Free energy of the ternary alloy on the kagome lattice

The infinite kagome lattice has sites A, B and C in each cell (x,y). The bonds are A–B, A–B(−1,0), A–C, A–C(0,−1), B–C, B–C(1,−1) and their translates, where a bare letter means cell 0. Each site holds an atom a, b or c, at equal chemical potentials. aᵢ is 1 if site i holds a, [ab]ᵢⱼ is 1 if the two sites hold one a and one b, both are otherwise 0, and so on. The Boltzmann weight has a factor (2/5)^([ab]ᵢⱼ) · (3/4)^([ac]ᵢⱼ − [bc]ᵢⱼ) for each bond. Z sums these weights on a box of N sites with free boundaries. Bound p = lim (ln Z)/N, which is −βf per site.

Bounds are rounded outwards (lower ones down, upper ones up). Gaps and percentages come from the printed numbers.

Give the states a, b, c independent probabilities (1/30, 7/15, 1/2) on every site. By Gibbs–Bogoliubov, p is at least any state's entropy plus its mean log weight, here 0.8156 + 0.0622 ln(2/5) + (1/15) ln(3/4) + (14/15) ln(4/3), so p ≥ 1.0079.

Order the sites by y, then x, then letter, and write the weight as a product of one factor W per site, which depends on that site and on a few earlier ones, its shield. Summing over the last site turns its W into a number R(shield), and so on backwards, so each site multiplies Z by between min R and max R. Moving a positive factor from some sites in one W to their translates in another leaves p unchanged, and can make R more even. Each site is numbered 0, and its shield 1, 2, … is the first k of its list.
A: B(−1,0), C(0,−1), C(1,−1), C(−1,0), C(2,−1), C(−2,0)
B: A, C(1,−1), C(2,−1), C(−1,0), C(3,−1), C(−2,0)
C: B, A, C(−1,0), C(2,−1), C(−2,0), C(1,−1)

With nothing moved, only the sites that interact with site 0 matter.
A: W = (2/5)^([ab]₀₁ + [ab]₀₂) · (3/4)^([ac]₀₁ + [ac]₀₂ − [bc]₀₁ − [bc]₀₂), so R(aa) = 1 + 4/25 + 9/16 = 689/400, R(ab) = R(ba) = 2×2/5 + 1 = 9/5, R(ac) = R(ca) = 2×3/4 + 8/15 = 61/30, R(bb) = 4/25 + 1 + 16/9 = 661/225, R(bc) = R(cb) = 3/10 + 2×4/3 = 89/30, R(cc) = 9/16 + 16/9 + 1 = 481/144.
B: W = (2/5)^([ab]₀₁ + [ab]₀₂) · (3/4)^([ac]₀₁ + [ac]₀₂ − [bc]₀₁ − [bc]₀₂), so R(aa) = 1 + 4/25 + 9/16 = 689/400, R(ab) = R(ba) = 2×2/5 + 1 = 9/5, R(ac) = R(ca) = 2×3/4 + 8/15 = 61/30, R(bb) = 4/25 + 1 + 16/9 = 661/225, R(bc) = R(cb) = 3/10 + 2×4/3 = 89/30, R(cc) = 9/16 + 16/9 + 1 = 481/144.
C: W = (2/5)^([ab]₀₁ + [ab]₀₂) · (3/4)^([ac]₀₁ + [ac]₀₂ − [bc]₀₁ − [bc]₀₂), so R(aa) = 1 + 4/25 + 9/16 = 689/400, R(ab) = R(ba) = 2×2/5 + 1 = 9/5, R(ac) = R(ca) = 2×3/4 + 8/15 = 61/30, R(bb) = 4/25 + 1 + 16/9 = 661/225, R(bc) = R(cb) = 3/10 + 2×4/3 = 89/30, R(cc) = 9/16 + 16/9 + 1 = 481/144.
Hence 689/400 × 689/400 × 689/400 ≤ e^(3p) ≤ 481/144 × 481/144 × 481/144, and 0.543 ≤ p ≤ 1.207.

At k = 2, move factors from 1 of A to 0 of B; 2 of A to 0 of C; 1 of B to 0 of A; 2 of B to 0 of C; 2 of C to 0 of A and 1 of C to 0 of B.
A: W = (2/5)^([ab]₀₁ + [ab]₀₂) · (3/4)^([ac]₀₁ + [ac]₀₂ − [bc]₀₁ − [bc]₀₂) · (5/3)^(−2a₀ + a₁ + a₂), so R(aa) = 1 + 0.444 + 1.563 = 3.007, R(ab) = R(ba) = 0.2400 + 0.6667 + 1.6667 ≈ 2.573, R(ac) = R(ca) = 0.450 + 0.889 + 1.250 = 2.589, R(bb) = 0.0576 + 1 + 1.7778 ≈ 2.835, R(bc) = R(cb) = 0.1080 + 2×1.3333 ≈ 2.775, R(cc) = 0.2025 + 1.7778 + 1 ≈ 2.980.
B: W = (2/5)^([ab]₀₁ + [ab]₀₂) · (3/4)^([ac]₀₁ + [ac]₀₂ − [bc]₀₁ − [bc]₀₂) · (3/5)^(2a₀ − a₁ − a₂), so R(aa) = 1 + 0.444 + 1.563 = 3.007, R(ab) = R(ba) = 0.2400 + 0.6667 + 1.6667 ≈ 2.573, R(ac) = R(ca) = 0.450 + 0.889 + 1.250 = 2.589, R(bb) = 0.0576 + 1 + 1.7778 ≈ 2.835, R(bc) = R(cb) = 0.1080 + 2×1.3333 ≈ 2.775, R(cc) = 0.2025 + 1.7778 + 1 ≈ 2.980.
C: W = (2/5)^([ab]₀₁ + [ab]₀₂) · (3/4)^([ac]₀₁ + [ac]₀₂ − [bc]₀₁ − [bc]₀₂) · (3/5)^(2a₀ − a₁ − a₂), so R(aa) = 1 + 0.444 + 1.563 = 3.007, R(ab) = R(ba) = 0.2400 + 0.6667 + 1.6667 ≈ 2.573, R(ac) = R(ca) = 0.450 + 0.889 + 1.250 = 2.589, R(bb) = 0.0576 + 1 + 1.7778 ≈ 2.835, R(bc) = R(cb) = 0.1080 + 2×1.3333 ≈ 2.775, R(cc) = 0.2025 + 1.7778 + 1 ≈ 2.980.
Hence, rounding outwards, 2.573 × 2.573 × 2.573 ≤ e^(3p) ≤ 3.007 × 3.007 × 3.007, and 0.945 ≤ p ≤ 1.101.

Next, arbitrary moved factors are optimized for each side separately, the lower one by a local search. The upper bound is then the Markov entropy decomposition, which replaces the entropy per site by that of a site given its shield. Gaps are relative to Δ = p − 0.6914, the gain over uniformly random states, which is 0.343 at the midpoint of the best bounds.
k | shield states | p ≥ | p ≤ | gap/Δ | time
2 | 27 | 1.029 | 1.046 | 5.0% | 0.2 s
3 | 81 | 1.03456 | 1.03508 | 0.15% | 0.2 s
4 | 243 | 1.03464 | 1.03494 | 0.087% | 0.3 s
5 | 729 | 1.034738 | 1.034778 | 0.012% | 0.7 s
6 | 2,187 | 1.0347531 | 1.0347586 | 0.0016% | 13 s

Adding C(1,−1) for A, C(2,−1) for B and C(−1,0) for C at k = 3 divides the gap by 33, while adding C(−1,0) for A, C(−1,0) for B and C(2,−1) for C at k = 4 removes 42% of it. The Bethe approximation, 1.0364, lies 0.48% of Δ above the best upper bound. At k = 4, the upper bound is 1.207 with nothing moved, 1.0701 with one-site factors, 1.03500 with pairs and 1.03494 with triples, as with all factors.

The local distribution that attains the k = 6 upper bound has, uncertified, ⟨[ab]ᵢⱼ⟩ = 0.026, ⟨[ac]ᵢⱼ⟩ = 0.049 and ⟨[bc]ᵢⱼ⟩ = 0.514, against 0.031, 0.033 and 0.467 in the product state. With the weight (4/3)^([bc]ᵢⱼ) changed to w^([bc]ᵢⱼ), the bounds on p are these.
w | product state ≥ | k = 4 ≥ | k = 4 ≤
11/10 | 0.830 | 0.84932 | 0.84976
6/5 | 0.909 | 0.92987 | 0.93013
5/4 | 0.947 | 0.96960 | 0.96984
4/3 | 1.007 | 1.03464 | 1.03494
3/2 | 1.119 | 1.15953 | 1.16016
5/3 | 1.220 | 1.2768 | 1.2781
5/2 | 1.616 | 1.7619 | 1.7666